Handy–Bessis bounds for a symmetric top in the potential −5 cos θ + 20 cos⁶θ, with M = 3 and K = −1

A symmetric top, whose axis is at an angle θ to a field, has H = J² + V with V = −5 cos θ + 20 cos⁶θ. Energies are in units of the rotational constant B, and leave out the constant (A − B)K². The angular momentum is M = 3 about the field and K = −1 about the axis, and J is not truncated. Bound the lowest level of this sector, E₀.

Bounds, including derived ones, are rounded outwards (lower ones down, upper ones up). Widths and widening factors come from the printed numbers.

Let z = cos θ, with a prime for d/dz. The lowest state has no node, so μₜ = ∫zᵗ Gψ dz, with G = (1 − z)² (1 + z), are the moments of a positive measure. For a test function Gh, (H − E)Gh = GR with
  R = (z² − 1)h″ + (8z + 2)h′ + (20z⁶ − 5z + 12 − E)h.
At E = E₀, ∫GRψ dz = 0. Taking h = zᵗ gives
  20μₜ₊₆ − 5μₜ₊₁ + [(t + 3)(t + 4) − E]μₜ + 2tμₜ₋₁ − t(t − 1)μₜ₋₂ = 0
With μ₀ = 1, in terms of E, μ₁, μ₂, μ₃ and μ₄,
  μ₆ = −0.6 + 0.05E + 0.25μ₁
  μ₇ = −0.1 − μ₁ + 0.05Eμ₁ + 0.25μ₂
  μ₈ = 0.1 − 0.2μ₁ − 1.5μ₂ + 0.05Eμ₂ + 0.25μ₃
  μ₉ = 0.3μ₁ − 0.3μ₂ − 2.1μ₃ + 0.05Eμ₃ + 0.25μ₄

Their Hankel matrix must be positive, also when weighted by 1 − z². For instance,
  μ₄μ₆ − μ₅² = −0.6μ₄ + 0.05Eμ₄ + 0.25μ₁μ₄ − μ₅² ≥ 0
  μ₆μ₈ − μ₇² = (−28 + 2E − 22μ₁ + 380μ₂ − 42Eμ₂ + E²μ₂ − 60μ₃ + 5Eμ₃ − 420μ₁² + 40Eμ₁² − E²μ₁² + 50μ₁μ₂ − 5Eμ₁μ₂ + 25μ₁μ₃ − 25μ₂²)/400 ≥ 0
Where that fails, some h has R > 0, which the integral above forbids at E₀. At E = 12.8,
  h = z² + 20z + 30
  h′ = 2z + 20
  h″ = 2
  R = 20z⁸ + 400z⁷ + 600z⁶ − 5z³ − 82.8z² − 2z + 14
R is positive for −1 < z < 1, with minimum 1.2 at z ≈ −0.514. As h > 0 too, the local energy E + R/h exceeds E, and E₀ > 12.8 (Barta).
At E = 13.1,
  h = −z⁴ + 0.4z³ + 1.2z² + 6z + 8.7
  h′ = −4z³ + 1.2z² + 2.4z + 6
  h″ = −12z² + 2.4z + 2.4
  R = −20z¹⁰ + 8z⁹ + 24z⁸ + 120z⁷ + 174z⁶ + 5z⁵ − 44.9z⁴ − 2.44z³ + 4.68z² + 0.3z + 0.03
R is positive for −1 < z < 1, with minimum 0.025 at z ≈ −0.0319. Also h > 0, so E₀ > 13.1.
At E = 15,
  h = z² − 1.3
  h′ = 2z
  h″ = 2
  R = 20z⁸ − 26z⁶ − 5z³ + 15z² + 10.5z + 1.9
R is positive for −1 < z < 1, with minimum 0.21 at z ≈ −0.315. Here h < 0, so the local energy E + R/h is below E, and E₀ < 15.
At E = 13.4,
  h = z⁴ + 0.6z³ + 0.1z² − 1.7z − 2.67
  h′ = 4z³ + 1.8z² + 0.2z − 1.7
  h″ = 12z² + 3.6z + 0.2
  R = 20z¹⁰ + 12z⁹ + 2z⁸ − 34z⁷ − 53.4z⁶ − 5z⁵ + 39.6z⁴ + 24.66z³ + 1.76z² − 1.07z + 0.138
R is positive for −1 < z < 1, with minimum 0.076 at z ≈ 0.0920. Here h < 0, so the local energy E + R/h is below E, and E₀ < 13.4.
The table has the best bounds found as more moments are used, each with an exactly checked h. Diagonalization guides the search for E. The interval's width is relative to the first excitation energy in this sector, E₁ − E₀ ≈ 8.63.

moments up to | matrix size | E₀ | width | seconds
z⁶ | 4 | [9.7, 37.1] | 3.2 | 0.05
z⁸ | 5 | [12.94, 14.4] | 0.17 | 0.03
z¹⁰ | 6 | [13.13, 13.35] | 0.025 | 0.03
z¹² | 7 | [13.140, 13.215] | 0.0087 | 0.04
z¹⁴ | 8 | [13.1793, 13.1826] | 3.8×10⁻⁴ | 0.05
z¹⁶ | 9 | [13.1812, 13.1824] | 1.4×10⁻⁴ | 0.06
z²⁰ | 11 | [13.1818053, 13.181816] | 1.2×10⁻⁶ | 0.1
z²⁴ | 13 | [13.18180952, 13.18180958] | 7.0×10⁻⁹ | 0.2

With moments up to z¹⁰: leaving out the matrix weighted by 1 − z² widens the interval to [12.98, 13.36], by a factor of 1.7.

E₀ is concave in the coefficient of z in V, with slope ⟨z⟩. The same method gives E₀ ≥ 13.254515 at −6 and E₀ ≥ 13.0852569 at −4. The chords to E₀ ≤ 13.18180958 at −5 put ⟨z⟩ in [−0.097, −0.072], and diagonalization gives −0.085.

Perturbation theory about the free top multiplies its lowest state by 1 + h₁ + h₂ + …, with
  h₁ = (7867z − 1568z² + 864z³ − 1920z⁴ + 528z⁵ − 2640z⁶)/10296
Its partial sums, of the terms as rounded, compare with the best bounds on E₀ as follows.

order | energy term | sum | (sum − nearer bound)/(E₁ − E₀)
0 and 1 | 23737/1716 ≈ 13.83275 | 13.83275 | 0.075
2 | ≈ −0.80900 | 13.02375 | −0.018
3 | ≈ 0.19709 | 13.22084 | 0.0045
4 | ≈ −0.04516 | 13.17568 | −7.1×10⁻⁴
5 | ≈ 0.00481 | 13.18049 | −1.5×10⁻⁴
6 | ≈ 0.00282 | 13.18331 | 1.7×10⁻⁴

Let E* be the lowest level for M = 4. With test functions (1 − z)^(5/2) (1 + z)^(3/2) h,
  R = (z² − 1)h″ + (10z + 2)h′ + (20z⁶ − 5z + 20 − E)h
  20μₜ₊₆ − 5μₜ₊₁ + [(t + 4)(t + 5) − E]μₜ + 2tμₜ₋₁ − t(t − 1)μₜ₋₂ = 0
  μ₆ = −1 + 0.05E + 0.25μ₁
  μ₇ = −0.1 − 1.5μ₁ + 0.05Eμ₁ + 0.25μ₂
  μ₈ = 0.1 − 0.2μ₁ − 2.1μ₂ + 0.05Eμ₂ + 0.25μ₃
At E = 20.7,
  h = z² + 30z + 57
  h′ = 2z + 30
  h″ = 2
  R = 20z⁸ + 600z⁷ + 1140z⁶ − 5z³ − 128.7z² − 2z + 18.1
R is positive for −1 < z < 1, with minimum 0.42 at z ≈ −0.474. Also h > 0, so E* > 20.7.
At E = 21.1,
  h = z⁴ + 0.5z³ + 0.1z² − 1.5z − 3
  h′ = 4z³ + 1.5z² + 0.2z − 1.5
  h″ = 12z² + 3z + 0.2
  R = 20z¹⁰ + 10z⁹ + 2z⁸ − 30z⁷ − 60z⁶ − 5z⁵ + 48.4z⁴ + 24.95z³ + 0.59z² − 0.95z + 0.1
R is positive for −1 < z < 1, with minimum 0.040 at z ≈ 0.0951. Here h < 0, so the local energy E + R/h is below E, and E* < 21.1.
Moments up to z²⁴ put E* in [20.95561558, 20.95561562], and E* − E₀ in [7.7738060, 7.7738061].